An acceptor in a spherical valence band

The Luttinger parameters are γ₁ = 1 and γ₂ = γ₃ = 0.35. With spin-3/2 matrices J, in effective atomic units, H = 0.9375p² − 0.35(p·J)² − 1/r. Enclose E, the second level with total angular momentum F = 5/2 and even parity, in the 3D continuum.

Bounds are rounded outwards (lower ones down, upper ones up), and each ε up to which W ≥ 0 is proved is rounded down. Gaps and percentages come from the printed numbers.

The bands' inverse masses are 0.3 and 1.7. The kinetic energy is ½p·Gp for a 12×12 matrix G, whose symmetric choice has eigenvalues −0.4 (×4), 1.35 (×6) and 2.75 (×2). The momenta commute, so 0.7iε_abc J_c can be added to G_ab for free, which makes them 0.3 (×10) and 4.5 (×2).

The kinetic energy is at least 0.15p², and the sector's second Coulomb level has n = 4, so E ≥ −1/(2·0.3·4²) ≥ −0.10417.

To prove E ≥ ε, show that H − ε has at most one negative eigenvalue. For a share t of the kinetic energy, write H − ε = [t(p² + λ²)/2 − 1/r] + W. The bracket is diagonal in the Sturmians, which are Coulomb functions with the common exponent λ and ⟨1/r⟩ = 1. Its entries are tλn − 1, with n = radial nodes + ℓ + 1, so only the first few are negative. W is a sum of squares ‖Xψ‖². Projecting each Xψ on a few Sturmians can only lower it, and leaves a finite matrix (Bazley–Fox).

Take t = 0.29, λ = 0.82 and ε = −0.0975, so that W = ½p·(G − 0.29)p + 0.000002. Drop the last term, which is positive. Let c₁ to c₈ be ψ's coefficients on (nℓ) = 3d, 4d, 5d, 5g, 6d, 6g, 7d, 7g. The bracket is nonnegative on all others, and on these it gives
  −0.2866c₁² − 0.0488c₂² + 0.189c₃² + 0.189c₄² + 0.4268c₅² + 0.4268c₆² + 0.6646c₇² + 0.6646c₈².
Projected on n ≤ 6, the term in p·(G − t)p adds
  0.2562(c₁ + 0.3847c₂ − 0.06295c₃ + 2.994c₄ − 0.1234c₅ + 1.136c₆ − 0.06168c₇ + 0.4441c₈)²
  + 0.2840(c₂ + 0.4036c₃ − 0.1569c₄ − 0.3207c₅ + 2.953c₆ − 0.1603c₇ + 1.154c₈)²
  + 0.2601(c₃ − (10√6/63)c₄ + 0.01653c₅ − 0.009956c₆ − 0.3972c₇ + 2.860c₈)²
  + 0.1367(c₄ + 0.2921c₆ − 0.01030c₈)²
  + 0.01046(c₅ − (4√10/21)c₆ + (2/3)c₇ − (4√55/21)c₈)²
  + 0.1398(c₆ + (√22/11)c₈)²
  + 0.004100(c₇)²
  + 0.1136(c₈)².
The sum has the diagonal −0.0304, 0.273, 0.496, 2.67, 0.470, 3.39, 0.723, 3.38. Eliminating c₈ down to c₁ gives the pivots 3.38, 0.683, 2.99, 0.442, 2.46, 0.260, 0.0043, −0.265. With only one negative pivot, E ≥ −0.0975.

Now every square is projected on n ≤ N + 1. The upper bound is Rayleigh–Ritz's on n ≤ N, with its own λ, and both are checked in interval arithmetic.
N | functions | λ | t | lower | upper | gap/binding | seconds, given λ
4 | 2 | 0.8 | 0.299 | −0.0966 | −0.062 | 0.36 | 0.07
5 | 4 | 0.8 | 0.298 | −0.0965 | −0.069 | 0.29 | 0.05
7 | 8 | 0.8 | 0.298 | −0.09591 | −0.0948 | 0.012 | 0.06
9 | 12 | 0.8 | 0.298 | −0.095843 | −0.09568 | 0.0017 | 0.06
12 | 18 | 0.8 | 0.298 | −0.0958281 | −0.0958214 | 7.0e-5 | 0.04
16 | 26 | 0.8 | 0.298 | −0.09582561 | −0.09582462 | 1.0e-5 | 0.06
22 | 38 | 0.8 | 0.298 | −0.095825133 | −0.095825041 | 9.6e-7 | 0.07
The binding energy obeys 0.095825041 ≤ −E ≤ 0.095825133, and relative gaps use its lower end. The earlier lower bounds fall short of the best upper one by 8.7% (heaviest mass) and 1.7% (the worked projection).

At N = 16 and λ = 0.8, a small t leaves more Sturmians with tλn < 1, and a large t makes W ≥ 0 fail sooner:
t | 1/(tλ) | W ≥ 0 is proved up to ε = | lower
0.03 | 41.7 | −0.00960 | none found
0.07 | 17.9 | −0.02240 | −0.095839
0.2 | 6.25 | −0.06400 | −0.0958292
0.29 | 4.31 | −0.09280 | −0.09582585
0.298 | 4.19 | −0.09536 | −0.09582561

The best Ritz function's moments (uncertified) are ⟨1/r⟩ ≈ 0.192, ⟨r⟩ ≈ 6.88 and ⟨p²⟩ ≈ 0.630. The weights of ℓ = 2 and 4 are 0.9105 and 0.0895.

Other levels, bounded the same way:
sector | level | lower | upper | level − E ≥ | ≤
F = 3/2, even | 1 | −0.928512 | −0.928480 | −0.832687 | −0.832654
F = 3/2, odd | 1 | −0.383635 | −0.383605 | −0.287810 | −0.287779
F = 5/2, odd | 1 | −0.230277 | −0.230276 | −0.134452 | −0.134450
F = 5/2, even | 1 | −0.167593 | −0.167589 | −0.071768 | −0.071763

Varying a factor on γ₂ and γ₃:
factor | binding at least | at most
0.3 | 0.037984 | 0.037986
0.6 | 0.050586 | 0.050588
0.9 | 0.078045 | 0.078052
1 | 0.095825 | 0.095826